Consistent marginals for the spin-3/2 XYZ chain with single-ion anisotropy

Each site n ∈ ℤ has a spin Sₙ of length 3/2 (ħ = 1), and

H = Σₙ [−SˣₙSˣₙ₊₁ − 0.5 SʸₙSʸₙ₊₁ − 0.2 SᶻₙSᶻₙ₊₁ + 2 (Sᶻₙ)²].

Bound the ground-state energy per site, e, by requiring a cluster's density matrix to look translation invariant.

Gaps and percentages come from the printed, rounded numbers, unless stated otherwise.

On S₁S₂S₃, sharing each term equally among its copies gives

K = −(1/2) (Sˣ₁Sˣ₂ + Sˣ₂Sˣ₃) − (1/4) (Sʸ₁Sʸ₂ + Sʸ₂Sʸ₃) − (1/10) (Sᶻ₁Sᶻ₂ + Sᶻ₂Sᶻ₃) + (2/3) [(Sᶻ₁)² + (Sᶻ₂)² + (Sᶻ₃)²],

whose translates add up to H. The sectors of K begin at −1.18621 for even parity of the number of steps down from all spins up and −1.18621 for odd. So e ≥ −1.1863 (bounds are verified and rounded outwards). Averaged over translations, the true state has the same reduced density matrix (marginal) on S₁S₂ and S₂S₃, and minimizing ⟨K⟩ under that condition raises the bound to −1.1619. To see what matters, each row below requires one more operator to have the same mean on all its copies in the cluster. Each was picked for its gain and simplicity, from up to 13 tried at that step. Any last rows that gained almost nothing are left out.

operator | copies' means in the previous optimal density matrix | e ≥ | part of the full gain so far | lost if only this row is dropped (from unrounded values)
(Sᶻₙ)² | 0.38, 0.48, 0.38 | −1.1688 | 72% | 55%
(Sˣₙ)² | 2.119, 2.100, 2.119 | −1.1651 | 87% | 22%
Sᶻₙ(Sᶻₙ₊₁)³ | −0.080, −0.094 | −1.1648 | 88% | 6%
(Sᶻₙ)³Sᶻₙ₊₁ | −0.097, −0.074 | −1.1634 | 94% | 6%

The multipliers of these conditions add terms that cancel between translates. Rounded, they give the certificate

K′ = −0.5 Sˣ₁Sˣ₂ − 0.5 Sˣ₂Sˣ₃ − 0.25 Sʸ₁Sʸ₂ − 0.25 Sʸ₂Sʸ₃ − 0.1 Sᶻ₁Sᶻ₂ − 0.1 Sᶻ₂Sᶻ₃ + 0.3 (Sᶻ₁)² + 1.4 (Sᶻ₂)² + 0.3 (Sᶻ₃)² + 0.2 (Sˣ₁)² − 0.4 (Sˣ₂)² + 0.2 (Sˣ₃)² + 0.1 Sᶻ₁(Sᶻ₂)³ − 0.1 Sᶻ₂(Sᶻ₃)³ − 0.1 (Sᶻ₁)³Sᶻ₂ + 0.1 (Sᶻ₂)³Sᶻ₃.

The sectors of K′ begin at −1.1637 for even parity and −1.1637 for odd. So e ≥ −1.1637. The last row's −1.1634 uses the multipliers before rounding, and the full −1.1619 uses all the conditions, in separate certificates.

Matrix-product states of bond dimension χ give e ≤ −1.1469 (χ = 2) and −1.1508 (χ = 4 to 32). The best product state found has −1.1162, so the correlation energy is about 0.0346. The table's three lower bounds impose no condition, equal means for the terms of H, and equal marginals. The gap from the third to −1.1508 is given relative to the correlation energy.

cluster | states | no condition | terms of H | marginals | gap | time
S₁S₂ | 16 | −1.301 | −1.301 | −1.301 | 434% | 0.4 s
S₁S₂S₃ | 64 | −1.1863 | −1.1688 | −1.1619 | 32% | 0.05 s
S₁…S₄ | 256 | −1.185 | −1.1598 | −1.1568 | 17% | 0.9 s

Hence −1.1568 ≤ e ≤ −1.1508. The lower bound comes from the marginals on S₁…S₄, by a separate certificate that is not printed. On S₁…S₄, operators outside H close 33% of the gap left at −1.1598.

uncertified mean | optimum on 3 spins | on 4 | trial state
SˣₙSˣₙ₊₁ | 1.899 | 1.911 | 1.935
SʸₙSʸₙ₊₁ | 0.237 | 0.205 | 0.162
SᶻₙSᶻₙ₊₁ | −0.078 | −0.069 | −0.057
(Sᶻₙ)² | 0.420 | 0.421 | 0.427
(Sˣₙ)² | 2.110 | 2.118 | 2.131
Sᶻₙ(Sᶻₙ₊₁)³ | −0.080 | −0.072 | −0.067
(Sᶻₙ)³Sᶻₙ₊₁ | −0.080 | −0.072 | −0.067

The optimum has entropy 1.00 bits on S₁S₂S₃ but 1.13 on S₁S₂, a drop that no translation-invariant state can have. On S₁…S₄ the drop is 1.1 bits.

With coefficient g on O = (Sᶻₙ)², equal marginals within S₁S₂S₃ and freshly optimized trial states with χ ≤ 16 give:

g | e ≥ | e ≤ | product state | gap | ⟨O⟩ at the optimum | in the trial state
0.5 | −1.9252 | −1.9211 | −1.9038 | 24% | 0.624 | 0.627
1 | −1.6355 | −1.6298 | −1.6064 | 24% | 0.538 | 0.542
2 | −1.1619 | −1.1508 | −1.1162 | 32% | 0.420 | 0.427
3 | −0.778 | −0.759 | −0.716 | 44% | 0.356 | 0.362
4 | −0.441 | −0.418 | −0.368 | 46% | 0.320 | 0.325